Lower bounds from smaller clusters, for charges (−2, −2, +5, −1) of masses (5, 2, 1, 1) in a plane

Four point charges move in a continuous plane, with H = Σ pᵢ²/2mᵢ + Σᵢ<ⱼ qᵢqⱼ/rᵢⱼ and ħ = 1. Particles 1 to 4 have charges −2, −2, +5, −1 and masses 5, 2, 1, 1. E is the bottom of the spectrum, at zero total momentum. Labels such as 13 name groups of particles. Bound E by splitting H.

Bounds are rounded outwards (lower ones down, upper ones up). Gaps, and percentages of them, come from the printed numbers.

If H is split into pieces, E is at least the sum of their ground energies. An attraction −g/r with kinetic energy νk²/2, where the momentum k is conjugate to the separation, has the ground energy −2g²/ν. An isolated pair has ν = 1/mᵢ + 1/mⱼ:
attracting pairs | g | ν | energy alone
13 | 10 | 1.2 | −500/3
23 | 10 | 1.5 | −400/3
34 | 5 | 2 | −25

Drop the repulsions (12, 14, 24) and divide each particle's kinetic energy equally among its attractions. Rounded down, the pairs get ν₁₃ = 8/15; ν₂₃ = 5/6; ν₃₄ = 4/3, so E ≥ −2[100/(8/15) + 100/(5/6) + 25/(4/3)] = −652.50. Better, particle 3 gives 0.65 to 13 and 0.35 to 23. Then ν₁₃ = ν₂₃ = 0.85; ν₃₄ = 1, and E ≥ −2[2 × 100/0.85 + 25/1] ≥ −520.59.

At zero total momentum p₁ can be eliminated, and any combination Σcₙpₙ with cⱼ − cᵢ = 1 (and c₁ = 0) is conjugate to the separation of i and j. A semidefinite program picks
k₁₃ = 0.473p₂ + p₃ + 0.338p₄, ν₁₃ = 1.017
k₂₃ = −0.625p₂ + 0.375p₃ − 0.061p₄, ν₂₃ = 1.205
k₃₄ = −0.007p₂ − 0.098p₃ + 0.902p₄, ν₃₄ = 1.324
To three decimals, Σνk² is 0.698p₂² + 1.199p₃² + 1.198p₄² + 0.399p₂·p₃ + 0.4p₂·p₄ + 0.398p₃·p₄, and twice the kinetic energy is 0.7p₂² + 1.2p₃² + 1.2p₄² + 0.4p₂·p₃ + 0.4p₂·p₄ + 0.4p₃·p₄. Unrounded, the latter minus the former is positive semidefinite. So E ≥ −2[100/1.017 + 100/1.205 + 25/1.324] ≥ −400.40.

A triple can also keep part of a repulsion. Each takes a positive part of the kinetic form, which fixes its three ν (rounded here, with their shares of the isolated values; the rest of each is spent in triples that lack that pair). Its energy is at least inf (hφ)/φ for its Hamiltonian h and any φ > 0 (Barta). Here log φ is a polynomial of 255 terms in compactified distances, and Bernstein expansions verify the infimum. With optimized shares:
123: potential −9.1/r₁₃ − 8.9/r₂₃ + 4/r₁₂, with ν₁₃ = 1.089 (91%), ν₂₃ = 1.328 (89%), ν₁₂ = 0.560 (80%). Its pair 13 alone would have −152.1, and the triple is above −226.555.
134: potential −0.9/r₁₃ − 2.55/r₃₄ + 2/r₁₄, with ν₁₃ = 0.1033 (8.6%), ν₃₄ = 0.7365 (37%), ν₁₄ = 0.4480 (37%). Its pair 34 alone would have −17.66, and the triple is above −17.987.
234: potential −1.1/r₂₃ − 2.45/r₃₄ + 2/r₂₄, with ν₂₃ = 0.1590 (11%), ν₃₄ = 0.7285 (36%), ν₂₄ = 0.5043 (34%). Its pair 34 alone would have −16.48, and the triple is above −17.028.
So E ≥ −226.555 − 17.987 − 17.028 ≥ −261.57.

From above, 200 correlated Gaussians give E ≤ −257.32, in ball arithmetic. Relative to that energy:
pieces | E ≥ | gap | seconds
pairs, equal shares | −652.50 | 154% | –
pairs, tuned shares | −520.59 | 102% | –
pairs, mixed momenta | −400.40 | 56% | 0.03
triples | −261.57 | 1.7% | 130
Thus −261.57 ≤ E ≤ −257.32, from the row for triples. Triples close 97% of the gap that pairs leave.

The rest is uncertified. The triples' own trial energies add up to −259.54, so up to about 48% of their gap comes from bounding them, and the rest from the splitting. With the repulsions dropped, the best triples would give about −386. In the Gaussian state the repulsion is 72.0 (12), 8.28 (14) and 7.94 (24), or 62% of the pairs' gap of 143.08. Each triple's mean in that state exceeds its bound. The last column is the loss, relative to |E|, of the best splitting without that triple and its copies.
triple | mean | excess, over all copies | loss without it
123 | −225.164 | 1.391 | 40%
134 | −16.566 | 1.421 | 5.8%
234 | −15.597 | 1.431 | 4.9%

The relaxations' optimal ⟨1/r⟩, beside the Gaussian state's:
pairs | coupling | pairs' optimum | triples' optimum | Gaussians
12 | +4 | dropped | 18 | 18.0
13 | −10 | 39.3 | 33 | 32.9
14 | +2 | dropped | 4.9 | 4.14
23 | −10 | 33.2 | 25 | 25.2
24 | +2 | dropped | 4.4 | 3.97
34 | −5 | 15.1 | 6.1 | 4.34